Boundary terms in a cluster bound for the pair-hopping model on a branched chain with five sites per cell at n = 1

Spin-½ electrons move on an infinite one-dimensional lattice with sites A, B, C, D and E in each cell. Each cell's bonds, with the far end's cell offset in brackets, are of three types:
  α: A–B, B–D
  β: B–C, B–E(1)
  γ: C–E
Coordination numbers are 1 for A and D, 4 for B, and 2 for C and E.

  H = Σ_bonds [−t T_ij − W P_ij],

with T_ij = Σ_σ (c†_iσ c_jσ + h.c.) and P_ij = c†_i↑ c†_i↓ c_j↓ c_j↑ + h.c. Here t = 1 and W = 2. There is n = 1 electron per site, and e is the ground-state energy per site.

Take the cluster A0 B0 B1 C1 E1, with sites numbered 1 to 5 in that order. Sites are named by position, so B1 is site B of cell 1. Which equalities between the means of equivalent operators raise its lower bound on e most, starting from equal weights?

Bounds are rounded outwards (lower ones down, upper ones up), and a tiny safety margin can shift even round values. Gaps and percentages come from the printed numbers.

Averaging a ground state over the lattice's symmetries keeps its energy and gives equivalent terms equal means. The equivalent sites are A ~ D and C ~ E. So if a cluster operator h has the same total coefficient, for each type of term, as one cell of H, then 5e = ⟨h⟩, which is at least the lowest level λ of h over all sectors of particle number and Sᶻ. Particle–hole symmetry makes a chemical potential unnecessary. A cluster's means refer to the lowest state of h, or to a mixture if there are several. The cluster has the bonds α 12, β 25 34, γ 45. Equal weights give
  h = −2 T_12 − (T_25 + T_34 + T_45) − 4 P_12 − 2(P_25 + P_34 + P_45),
and e ≥ −2.2385. The largest sector has 100 states. Some of the means that should agree are (uncertified)
  T_25 0.450, T_34 1.255;
  P_25 0.185, P_34 0.524.

Upper bounds come from trial states. Uncorrelated sites, filled at random, have energy 0. A BCS state (on-site pair amplitudes up to 0.41) gives e ≤ −1.5553. Matrix-product states of bond dimension 16, 40 and 100 give e ≤ −1.6861, −1.6926 and −1.6934. A gap is the distance from a lower bound to −1.6934, relative to the energy 1.6934 gained over the uncorrelated sites.

If operators F and G are equivalent in the lattice, a multiple of F − G may be added to h, and the best one forces ⟨F⟩ = ⟨G⟩. We write q_i = n_i − 1, X_ij = Σ_σ (c†_iσ c_jσ + h.c.)(n_i,−σ − ½) and Y_ij = Σ_σ (c†_iσ c_jσ + h.c.)(n_i,−σ − n_j,−σ)². For the five types of operator whose means disagree most, among simple ones on up to three orbitals, imposing just the most violated relation gives
  Y_34 − Y_25, with mean 0.815: e ≥ −2.1785;
  T_34 − T_25, with mean 0.805: e ≥ −2.1862;
  q_5² T_34 − q_4² T_25, with mean 0.770: e ≥ −2.1918;
  q_2² T_34 − q_3² T_25, with mean 0.554: e ≥ −2.2088;
  q_2 q_5 − q_3 q_4, with mean 0.341: e ≥ −2.2042.
Each step below makes such trials and keeps the best, reoptimizing all coefficients. An arrow is a translation, and ~ another symmetry.
step | F | G | their sites | ⟨F⟩, ⟨G⟩ before | both after | lower bound | its rise as a share of the starting gap
1 | Y_34 | Y_25 | B1 C1 ~ B0 E1 | 1.145, 0.330 | 0.490 | −2.1785 | 11%
2 | P_34 | P_25 | B1 C1 ~ B0 E1 | 0.502, 0.202 | 0.237 | −2.1421 | 6.7%
3 | T_34 | T_25 | B1 C1 ~ B0 E1 | 0.724, 0.602 | 0.633 | −2.1395 | 0.5%
4 | q_3² T_45 | q_2² T_45 | B1 C1 E1 ~ B0 C1 E1 | 1.369, 1.051 | 1.046 | −2.1361 | 0.6%
5 | X_24 | X_35 | B0 C1 ~ B1 E1 | −0.042, −0.061 | −0.045 | −2.1358 | 0.1%
6 | q_3² q_4² | q_2² q_5² | B1 C1 ~ B0 E1 | 0.578, 0.572 | 0.573 | −2.1357 | 0.02%

At step 2 the largest mismatch, 0.310 between q_3² T_45 and q_2² T_45, would have gained 0.0140, against 0.0364 for the one kept. Steps 1, 4, 5 and 6 bring in operators that h did not contain. Rounded to three decimals, the final certificate adds to h
  0.023(Y_34 − Y_25) + 1.137(P_34 − P_25) + 0.51(T_34 − T_25) + 0.022(q_3² T_45 − q_2² T_45) + 0.169(X_24 − X_35) + 0.07(q_3² q_4² − q_2² q_5²).
With 0, 1, 2, … electrons the lowest levels are about 0.00, −2.56, −7.92, −8.70, −10.678, −10.678, −10.678, −8.70, −7.92, −2.56, 0.00. The proved minimum gives e ≥ −10.6785/5 = −2.1357.

Optimizing the weights of H's terms imposes 2 relations and gives −2.1417. Whole families, with S_i the spin at i, S_ij = ½ c†_i σ c_j + h.c. (σ being the Pauli matrices) and R_kij = c†_k↑ c†_k↓ (c_i↓ c_j↑ + c_j↓ c_i↑) + h.c., add to that:
family | more relations | lower bound | share of that gap closed
+ X_ij | 2 | −2.1361 | 1.2%
+ q_k² S_i·S_j | 6 | −2.1361 | 1.2%
+ q_k² T_ij | 4 | −2.1361 | 1.2%
+ q_i² | 2 | −2.1362 | 1.2%
+ q_i² q_j² | 2 | −2.1362 | 1.2%
+ S_i·S_j | 2 | −2.1376 | 0.9%
+ Y_ij | 1 | −2.1395 | 0.5%
+ q_i q_j | 2 | −2.1401 | 0.4%
+ P_ij | 1 | −2.1407 | 0.2%
+ the families on up to two orbitals together | 12 | −2.1357 | 1.3%
+ the families on up to three orbitals together | 28 | −2.1357 | 1.3%
The first eight families' largest mismatches at the optimized weights are X_24 −0.038 against X_35 −0.142; q_2² S_4·S_5 −0.098 against q_3² S_4·S_5 −0.135; q_3² T_45 1.376 against q_2² T_45 1.034; q_3² 0.932 against q_2² 0.729; q_3² q_4² 0.735 against q_2² q_5² 0.577; S_2·S_4 −0.001 against S_3·S_5 −0.009; Y_34 0.535 against Y_25 0.482; q_3 q_5 0.026 against q_2 q_4 0.010.
The families R_kij, q_k T_ij and S_k·S_ij, with six relations in all, gain next to nothing alone and have no row. The last row took 0.1 s from a warm start, and the six chosen relations reach 100% of its gain over their starting point.

The gap 0.4423 of the best bound splits among the terms of H by the difference of their uncertified means:
term | coefficient per site | mean in the bound | in the best trial state | part of the gap
T_ij on α bonds | −0.4 | 1.58918 | 0.96221 | 0.2508
P_ij on α bonds | −0.8 | 0.65652 | 0.47407 | 0.1460
T_ij on β bonds | −0.4 | 0.63411 | 0.49225 | 0.0567
P_ij on β bonds | −0.8 | 0.24048 | 0.23950 | 0.0008
T_ij on γ bonds | −0.2 | 1.43632 | 1.43956 | −0.0006
P_ij on γ bonds | −0.4 | 0.60359 | 0.63233 | −0.0115
These approximate parts add up to 0.4422.

Result: −2.1357 ≤ e ≤ −1.6934, a gap of 26%. The lower bound comes from step 6, as worked above. The best mean-field energy found, −1.5553, is too high by 0.1381 to 0.5804.